A band-filling lower bound for the infinite-U Hubbard model on the cross-linked ladder at n = 2/3

Spin-½ electrons move on an infinite one-dimensional lattice with sites A and B in each cell, and the operators c are projected so that no site is doubly occupied. Each cell's bonds, with the far end's cell offset in brackets, are of three types:
  α (legs): A–A(1), B–B(1), with t = 1
  β (rungs): A–B, with t = 1
  γ (diagonals): A–B(1), B–A(1), with t = 0.25
Each site has five bonds.

  H = −Σ_bonds t T_ij,

with T_ij = Σ_σ (c†_iσ c_jσ + h.c.) and n_i = n_i↑ + n_i↓. There are n = 2/3 electrons per site, or 4/3 per cell, and e is the ground-state energy per site. How well does Pauli's principle for the projected operators bound e?

Bounds are rounded outwards (lower ones down, upper ones up), and a tiny safety margin can shift even round values. Gaps and percentages come from the printed numbers.

All sites are equivalent, so a ground state averaged over lattice symmetries and spin rotations has ⟨n_iσ⟩ = 1/3. The projected operators obey {c_iσ, c†_jσ} = δ_ij (1 − n_i,−σ), so a level ε of the hopping matrix holds at most 2/3 of an electron of each spin. For any μ,
  e ≥ (2/3)μ + 2 avg f(ε), with f = min(0, τ) and τ = (2/3)(ε − μ),
where avg is the mean over the levels.

At wave number k the levels solve ε² + (4 cos k)ε + 0.875 − cos k + 1.875 cos 2k = 0. Let w sum the products of t over the walks of j steps from A to each site. By j:
    1: 1 on A(−1), B, A(1); 0.25 on B(−1), B(1). Σw² = 3.125.
    2: 3.125 on A; 2 on B(−1), B(1); 1.0625 on A(−2), A(2); 1 on B; 0.5 on B(−2), A(−1), A(1), B(2). Σw² = 2819/128.
The moment M_j = avg ε^j is (−1)^j w at the start, and M_2j = Σw². These and longer walks give M_1 = 0, M_2 = 3.125, M_3 = −3, M_4 = 2819/128, M_5 = −41.875, M_6 ≈ 196.90, M_7 ≈ −498.70 and M_8 ≈ 1969.7. Numbers marked ≈ are rounded from exact fractions, which the later steps use.

A site's |t| add up to 3.5, so x = ε/3.5 lies in [−1, 1], and any polynomial p(x) ≤ f there gives a bound. It suffices that p ≤ 0 and p ≤ τ, which exact root isolation confirms. The mean of x^j is M_j/3.5^j, shown rounded where it is long.
  μ = 0: τ = (2/3)ε, p = −1.155x² + 1.167x − 0.295, and 0 + 2(−0.295 − 1.155 × 25/98) gives e ≥ −1.1793.
  μ = 0.2: τ = (2/3)ε − 2/15, p = 0.838x⁴ − 0.131x³ − 1.799x² + 1.365x − 0.274, and 2/15 + 2(−0.274 − 1.799 × 25/98 − 0.131 × (−24/343) + 0.838 × 0.14676) gives e ≥ −1.0683.
  μ = 0.2: τ = (2/3)ε − 2/15, p = −1.922x⁶ − 0.123x⁵ + 3.376x⁴ − 0.173x³ − 2.625x² + 1.425x − 0.218, and 2/15 + 2(−0.218 − 2.625 × 25/98 − 0.173 × (−24/343) + 3.376 × 0.14676 − 0.123 × (−0.079729) − 1.922 × 0.10711) gives e ≥ −1.0190.
For the last, with each entry rounded from its exact value:
ε | τ | f | p
−3.5 | −2.467 | −2.467 | −2.518
−2.625 | −1.883 | −1.883 | −1.935
−1.75 | −1.300 | −1.300 | −1.380
−0.875 | −0.717 | −0.717 | −0.723
0 | −0.133 | −0.133 | −0.218
0.875 | 0.450 | 0 | −0.016
1.75 | 1.033 | 0 | −0.006
2.625 | 1.617 | 0 | −0.002
3.5 | 2.200 | 0 | −0.260

Upper bounds come from trial states. Uncorrelated sites, filled at random, have energy 0. A Fermi sea with one fixed spin direction on each site (a net spin of 0.33 per site) gives e ≤ −0.6051. Matrix-product states of bond dimension 16, 40 and 100 give e ≤ −0.7125, −0.7205 and −0.7223. A gap is the distance from a lower bound to −0.7223, relative to the energy 0.7223 gained over the uncorrelated sites.

Higher degrees use longer walks:
highest degree allowed | μ | lower bound | gap | seconds
2 | 0 | −1.1793 | 63% | 0.1
4 | 0.2 | −1.0683 | 48% | 0.1
6 | 0.2 | −1.0190 | 41% | 0.2
8 | 0.38 | −0.9895 | 37% | 0.2
12 | 0.26 | −0.9729 | 35% | 0.3
16 | 0.23 | −0.9676 | 34% | 0.4
24 | 0.26 | −0.9632 | 33% | 0.8

Without the projection, the degree-24 bound on the free band is −1.4054, a gap of 95%. The table's last row closes 65% of that.

Anderson's bound instead spreads one cell of H − μN over equivalent terms of an operator h on the sites A0 B0 A1 B1 A2 B2, numbered from 1, and takes its lowest level over all particle numbers. Sites are named by position, so B1 is site B of cell 1. The best weights, at μ = 1.08, round to
  h = −2(T_13 + T_24 + T_35 + T_46)/4 − 0.52(T_12 + T_56)/2 − 0.48 T_34 − 0.5(T_14 + T_23 + T_36 + T_45)/4 − 0.65(n_1 + n_2 + n_5 + n_6)/4 − 1.51(n_3 + n_4)/2.
With 0, 1, 2, … electrons the lowest levels are about 0.00, −1.80, −2.86, −3.101, −3.101, −2.70, −2.16. The proved minimum gives e ≥ [−3.1011 + 1.08 × 4/3]/2 ≥ −0.8306.
Below, n varies, and new upper bounds are from mean-field states.
n | no projection | degree 24 | cluster | upper bound
1/8 | −0.4305 | −0.4295 | −0.4376 | −0.4063
1/4 | −0.8145 | −0.7962 | −0.7715 | −0.6478
1/2 | −1.2992 | −1.0540 | −0.9627 | −0.7179
2/3 | −1.4054 | −0.9632 | −0.8306 | −0.7223
3/4 | −1.4342 | −0.8389 | −0.6395 | −0.5002
7/8 | −1.4570 | −0.5225 | −0.3361 | −0.2938
The cluster beats the degree-24 bound at n = 1/4, 1/2, 2/3, 3/4 and 7/8.

Result: −0.8306 ≤ e ≤ −0.7223, a gap of 15%. The lower bound comes from the cluster, as worked above. The best mean-field energy found, −0.6051, is too high by 0.1172 to 0.2255.